Is there a complete gap above band 1 of a simple cubic lattice with space group Pm3̄m?

An atom in the infinite continuum has H = −∇² + V with

V = 0.5 (cos x + cos y + cos z) + 1.5 cos x cos y cos z.

Lengths are in units of a/2π and energies of (2πħ/a)²/2m, for a cube of side a. Reciprocal vectors G = (h, j, l) have integer entries, and |G|² = h² + j² + l². Bound Δ = min E₂(k) − max E₁(k), over the whole Brillouin zone of the primitive cell.

Bounds are rounded outwards (lower ones down, upper ones up), and squared distances are rounded up. Percentages and bounds on Δ come from the printed numbers, unless marked “before rounding” or “by slope”.

Term by term, V ≥ v = −(0.5×3 + 1.5×1) = −3. Treated as separate oscillators (uncertified), the wells give Δ ≈ 1.4.

well at (in units of π) | per primitive cell | V | curvatures κ | quanta √(2κ) | lowest level
(1, 1, 1) | 1 | −3.00 | 2.00, 2.00, 2.00 | 2.00, 2.00, 2.00 | 0
(0, 0, 1) | 3 | −1.00 | 1.00, 1.00, 2.00 | 1.41, 1.41, 2.00 | 1.41

Symmetry and time reversal leave 1/48 of the zone, a tetrahedron with corners Γ = (0, 0, 0), X = (1/2, 0, 0), M = (1/2, 1/2, 0) and R = (1/2, 1/2, 1/2), where |k|² ≤ 3/4. Plane waves up to a cutoff give upper bounds. On the rest H(k) ≥ d(G) = (|G| − |k|max)² − 3. If every d exceeds 0.6, subtracting Σ V|G⟩⟨G|V/(d − 0.6) over them (Schur) gives a lower matrix, whose levels below 0.6 are lower bounds at every k. Where a coarse search puts the edges, the two matrices give:

G² up to | waves | least d | E₁ at R | E₂ at X
3 | 27 | (√4 − 0.866)² − 3 ≈ −1.7 | ≤ −0.330, no lower bound | ≤ 0.282, no lower bound
6 | 81 | (√8 − 0.866)² − 3 ≈ 0.9 | [−0.835, −0.485] | [0.208, 0.233]
10 | 147 | (√11 − 0.866)² − 3 ≈ 3.0 | [−0.5146, −0.5053] | [0.2281, 0.2303]
16 | 257 | (√17 − 0.866)² − 3 ≈ 7.6 | [−0.50896, −0.50866] | [0.229546, 0.229597]

With 257 waves, the symmetry points and corners show that Δ ≤ 0.23 + 0.509 = 0.739:

k | levels for V = 0 | E₁ | E₂
Γ | 0, 1 (×6) | [−0.604, −0.603] | [0.495, 0.496]
X | 1/4 (×2) | [−0.566, −0.565] | [0.229, 0.230]
M | 1/2 (×4) | [−0.535, −0.534] | [0.351, 0.352]
R | 3/4 (×8) | [−0.509, −0.508] | [0.510, 0.511]

In between, use that H(k) − |k|² is affine in k. Cut the domain into eight cells and freeze the lowest state of each centre. Its energy is at least E₁ and convex in k, so the corners prove E₁ ≤ −0.466:

corners (worst 6 cells) | top Ritz value there
(3/8, 3/8, 3/8), (1/2, 1/4, 1/4), (1/2, 1/2, 1/4), R | −0.507, −0.497, −0.500, −0.466
(1/4, 1/4, 0), (1/2, 1/4, 0), M, (1/4, 1/4, 1/4) | −0.543, −0.523, −0.467, −0.503
(1/4, 1/4, 1/4), (1/2, 1/4, 0), M, (1/2, 1/4, 1/4) | −0.493, −0.528, −0.474, −0.514
(1/4, 1/4, 1/4), (1/2, 1/4, 1/4), (1/2, 1/2, 1/4), (3/8, 3/8, 3/8) | −0.513, −0.514, −0.479, −0.509
Γ, X, (1/4, 1/4, 0), (1/4, 1/4, 1/4) | −0.537, −0.479, −0.553, −0.512
(1/4, 1/4, 1/4), (1/2, 1/4, 1/4), M, (1/2, 1/2, 1/4) | −0.489, −0.510, −0.480, −0.493

For E₂, cut the domain afresh, and in each cell add to the lower matrix a large multiple of the projector on the centre's lowest state. That has rank one, so the least eigenvalue μ is still at most E₂. For any point c, μ − |k − c|² is concave in k, so its least value at the corners bounds the whole cell. With rounded entries this gives E₂ ≥ 0.202:

corners (worst 6 cells) | μ there | c | squared distance to c | least difference
(1/4, 0, 0), X, (1/4, 1/4, 0), (3/8, 1/8, 1/8) | 0.331, 0.202, 0.344, 0.280 | X | 0.063, 0, 0.125, 0.047 | 0.202
(1/4, 1/4, 0), X, (1/2, 1/4, 0), (1/4, 1/4, 1/4) | 0.341, 0.211, 0.258, 0.357 | (0.47, 0.03, 0.03) | 0.098, 0.003, 0.051, 0.146 | 0.207
(1/4, 1/4, 1/4), X, (1/2, 1/4, 0), (1/2, 1/4, 1/4) | 0.356, 0.224, 0.271, 0.320 | (0.46, 0.04, 0.04) | 0.133, 0.005, 0.048, 0.090 | 0.219
(1/4, 1/4, 0), (1/2, 1/4, 0), M, (1/4, 1/4, 1/4) | 0.329, 0.259, 0.298, 0.357 | (0.47, 0.3, 0.03) | 0.052, 0.005, 0.042, 0.100 | 0.254
(1/4, 1/4, 1/4), (1/2, 1/4, 0), M, (1/2, 1/4, 1/4) | 0.347, 0.272, 0.310, 0.320 | (0.45, 0.3, 0.05) | 0.083, 0.008, 0.045, 0.045 | 0.264
(1/4, 0, 0), (3/8, 1/8, 1/8), (1/4, 1/4, 0), (1/4, 1/4, 1/4) | 0.338, 0.273, 0.343, 0.349 | (3/8, 1/8, 1/8) | 0.047, 0, 0.047, 0.047 | 0.273

Conversely, E₁ ≥ −0.50896 at R and E₂ ≤ 0.229597 at X, so Δ ≤ 0.738557. The slack is the distance to that, as a share of its size. Now bisect the worst cell repeatedly, each half keeping its parent's bound if that is better. Here the corner values and distances aren't rounded. For comparison, the last column uses only that √(E + 3) has slope at most 1 in k, with at least as many cells.

cells | max E₁ ≤ | min E₂ ≥ | Δ ≥ | slack | time | Δ ≥, by slope
1 + 1 | −0.274 | 0.133 | 0.407 | 45% | 72 ms | −2.302
8 + 8 | −0.466 | 0.202 | 0.668 | 9.6% | 0.7 s | −0.785
40 + 40 | −0.5061 | 0.2294 | 0.7355 | 0.41% | 3.1 s | −0.125
200 + 40 | −0.50866 | 0.22942 | 0.73808 | 0.065% | 6.0 s | 0.259

So 0.73808 ≤ Δ ≤ 0.738557, and the gap is complete. Before rounding, the cutoff's uncertainty in the two levels behind the upper bound makes up 74% of this interval. Discarding the cells whose bounds rule them out puts the minimum within 0.063 of X, up to symmetry. The oscillator estimate is about 1.9 times the gap.

The same proof at other depths gives:

V scaled by | max E₁ | min E₂ | Δ
0.25 | [0.495, 0.496] | [0.291, 0.292] | [−0.205, −0.203]
0.5 | [0.199, 0.200] | [0.296, 0.299] | [0.096, 0.100]
0.75 | [−0.137, −0.135] | [0.276, 0.278] | [0.411, 0.415]
1 | [−0.50896, −0.50866] | [0.22942, 0.229597] | [0.73808, 0.738557]

The gap opens between 0.25 and 0.5 times this depth.